Weighted cluster bounds for the Kondo–Hubbard model on the checkerboard lattice at n = 3/2

Spin-½ electrons move on an infinite two-dimensional lattice with sites A and B in each cell. Each site i also has a localized spin ½, labelled i′. Each cell's bonds, with the far end's cell offset in brackets, are of two types:
  α (sides): A–B, A–B(1,0), B–A(0,1), A–B(1,−1), with t = 1
  β (diagonals): A–A(1,0), B–B(0,1), with t = 0.5
Each site has six bonds.

  H = −Σ_bonds t T_ij + Σ_sites [U d_i + J_K S_i·S_i′],

with T_ij = Σ_σ (c†_iσ c_jσ + h.c.), n_i = n_i↑ + n_i↓, d_i = n_i↑ n_i↓ and S_i the spin at i. Here U = 5 and J_K = 6. There are n = 3/2 electrons per site, or 3 per cell, and e is the ground-state energy per site. How well do clusters of 2 to 6 sites, and stars, bound e from below?

Bounds are rounded outwards (lower ones down, upper ones up), and levels are rounded down unless marked “about”. Unless stated otherwise, gaps and percentages come from the printed numbers.

Single bonds. Sharing each site's terms equally among its bonds writes H − μ Σ n_i, with μ = 9, as a sum of two-site operators h.
  α, 4 per cell: h = −T_12 + (S_1·S_1′ + S_2·S_2′) + (5/6)(d_1 + d_2) − 1.5(n_1 + n_2). With N = 0 to 4 electrons the lowest levels are 0, −1.75 − 0.5√7 ≥ −3.0729, −5.0741, −47/12 − 0.5√7 ≥ −5.2396 and −13/3.
  β, 2 per cell: h = −0.5 T_12 + (S_1·S_1′ + S_2·S_2′) + (5/6)(d_1 + d_2) − 1.5(n_1 + n_2). The levels are 0, −1.75 − 0.5√3 ≥ −2.6161, −4.6192, −47/12 − 0.5√3 ≥ −4.7827 and −13/3.
A cell has ⟨Σ n_i⟩ = 3, so e ≥ [4 × (−5.2396) + 2 × (−4.7827) + 9 × 3]/2 = −1.7619.

Stars. Give each site its own terms, with μ = 9.5, and half of each of its bonds. Its neighbours then enter through a single orbital 2, with hopping ½√(Σt²).
  Σt² = 4 × 1² + 2 × 0.5², so h = −√1.125 T_12 + 6 S_1·S_1′ + 5 d_1 − 9.5 n_1, with lowest levels 0, −7 − 0.25√802 ≥ −14.0800, −14.9130, −14 − 0.75√2 ≥ −15.0607 and −14 for N = 0 to 4.
So e ≥ [2 × (−15.0607) + 9.5 × 3]/2 = −0.8107.

Upper bounds come from trial states. Uncorrelated sites, filled at random so as to minimize just the on-site terms, have energy 0.25. A Fermi sea among frozen local spins (a net spin of 0.25 per site) gives e ≤ 0.8724. Separate strips holding 2/3 of the bonds, in matrix-product states of bond dimension 120, give e ≤ −0.2607. A gap is the distance from a lower bound to −0.2607, relative to the energy 0.25 + 0.2607 = 0.5107 gained over the uncorrelated sites.

Anderson's clusters. Averaging a ground state over the lattice's symmetries keeps its energy and gives equivalent terms equal means. All sites are equivalent. So if a cluster operator h has the same total coefficient, for each type of term, as one cell of H − μ Σ n_i, then 2e − 3μ = ⟨h⟩, which is at least the lowest level λ of h over all sectors of particle number and Sᶻ. Each bound has its own best μ, and a cluster's means refer to a mixture of the lowest states of h with the right density. The table gives the lower bound on e when each total is shared equally, and when the shares are optimized. Sites are named by position, so B10 is site B of cell (1,0).
row | sites | shape | bonds | largest sector | equal weights | optimized | gap | seconds
(a) | A01 B10 A11 | triangle | 2α 1β | 56 | −0.8503 | −0.8387 | 113% | 0.1
(b) | A01 B10 A11 B11 | complete graph | 4α 2β | 346 | −0.6599 | −0.6599 | 78% | 0.1
(c) | A01 B01 B10 A11 B11 | four triangles, one dangling site | 5α 2β | 2252 | −0.6266 | −0.5961 | 66% | 2
(d) | A01 A02 B10 A11 B11 A12 | five triangles | 6α 3β | 15184 | −0.6008 | −0.5455 | 56% | 54
Optimized, (c) with 5 sites beats every equal-weight row.

Number the sites as listed, from 1. Row (a) has bonds α 12 23, β 13. Its optimized weights, at μ = 10.61, round to
  h = −4(T_12 + T_23)/2 − T_13 + 7.17(S_1·S_1′ + S_3·S_3′)/2 + 4.83 S_2·S_2′ + 4.31(d_1 + d_3)/2 + 5.69 d_2 − 10.86(n_1 + n_3)/2 − 10.36 n_2.
With 0, 1, 2, … electrons the lowest levels are about 0.00, −14.96, −23.84, −31.29, −33.509, −33.506, −32.44. The proved minimum gives e ≥ [−33.5087 + 10.61 × 3]/2 ≥ −0.8394. A separate certificate, not shown, has less rounded coefficients, and its own minimum over all particle numbers gives −0.8387.

Row (c) has bonds α 12 13 15 34 45, β 14 35. In its certificate, at μ = 10.08, h is the sum over rows of the coefficient times the average of the operators.
operators | equal share | mean at equal shares (uncertified) | optimized coefficient, rounded
T_ij on α bonds, total −4:
  T_12 | 1/5 | 0.59 | −0.66
  T_13, T_15 | 2/5 | 0.37 | −1.97
  T_34, T_45 | 2/5 | 0.47 | −1.37
T_ij on β bonds, total −1:
  T_14 | 1/2 | 0.14 | −0.56
  T_35 | 1/2 | 0.21 | −0.44
S_i·S_i′, total 12:
  S_1·S_1′ | 1/5 | −0.40 | 3.23
  S_2·S_2′ | 1/5 | −0.16 | 2.35
  S_3·S_3′, S_5·S_5′ | 2/5 | −0.41 | 4.8
  S_4·S_4′ | 1/5 | −0.41 | 1.62
d_i, total 10:
  d_1 | 1/5 | 0.43 | 1.86
  d_2 | 1/5 | 0.76 | 2.18
  d_3, d_5 | 2/5 | 0.44 | 4.71
  d_4 | 1/5 | 0.44 | 1.25
n_i, total −20.16:
  n_1 | 1/5 | 1.43 | −4.67
  n_2 | 1/5 | 1.76 | −3.94
  n_3, n_5 | 2/5 | 1.44 | −8.85
  n_4 | 1/5 | 1.44 | −2.7
The levels are about 0.00, −8.16, −14.53, −20.46, −26.04, −29.87, −31.14, −31.432, −31.432, −31.06, −30.32. The proved minimum gives e ≥ [−31.4324 + 10.08 × 3]/2 = −0.5962. A separate certificate with less rounded coefficients gives −0.5961. Equal weights let ⟨n_2⟩ exceed ⟨n_1⟩ by 0.33, and the optimum brings both to about 1.50.

Reweighting (c) gains 0.0305, or 8.3% of its gap at equal weights. By the unrounded bounds of separate runs, reweighting only S_i·S_i′ gives 46% of that gain, only n_i gives 45%, only d_i gives 45% and only T_ij gives 43%. Reweighting all but S_i·S_i′ gives 94%, all but n_i gives 99%, all but d_i gives over 99% and all but T_ij gives 53%.

The gap 0.3354 of (c) splits among the terms of H by the difference of their uncertified means:
term | coefficient per site | mean in the bound | in the best trial state | part of the gap
T_ij on α bonds | −2 | 0.43351 | 0.26276 | 0.3415
T_ij on β bonds | −0.5 | 0.09918 | 0.07424 | 0.0125
S_i·S_i′ | 6 | −0.36403 | −0.36693 | −0.0174
d_i | 5 | 0.50094 | 0.50070 | −0.0012

Result: −0.5455 ≤ e ≤ −0.2607, a gap of 56%. The lower bound comes from row (d), by a separate certificate that is not shown.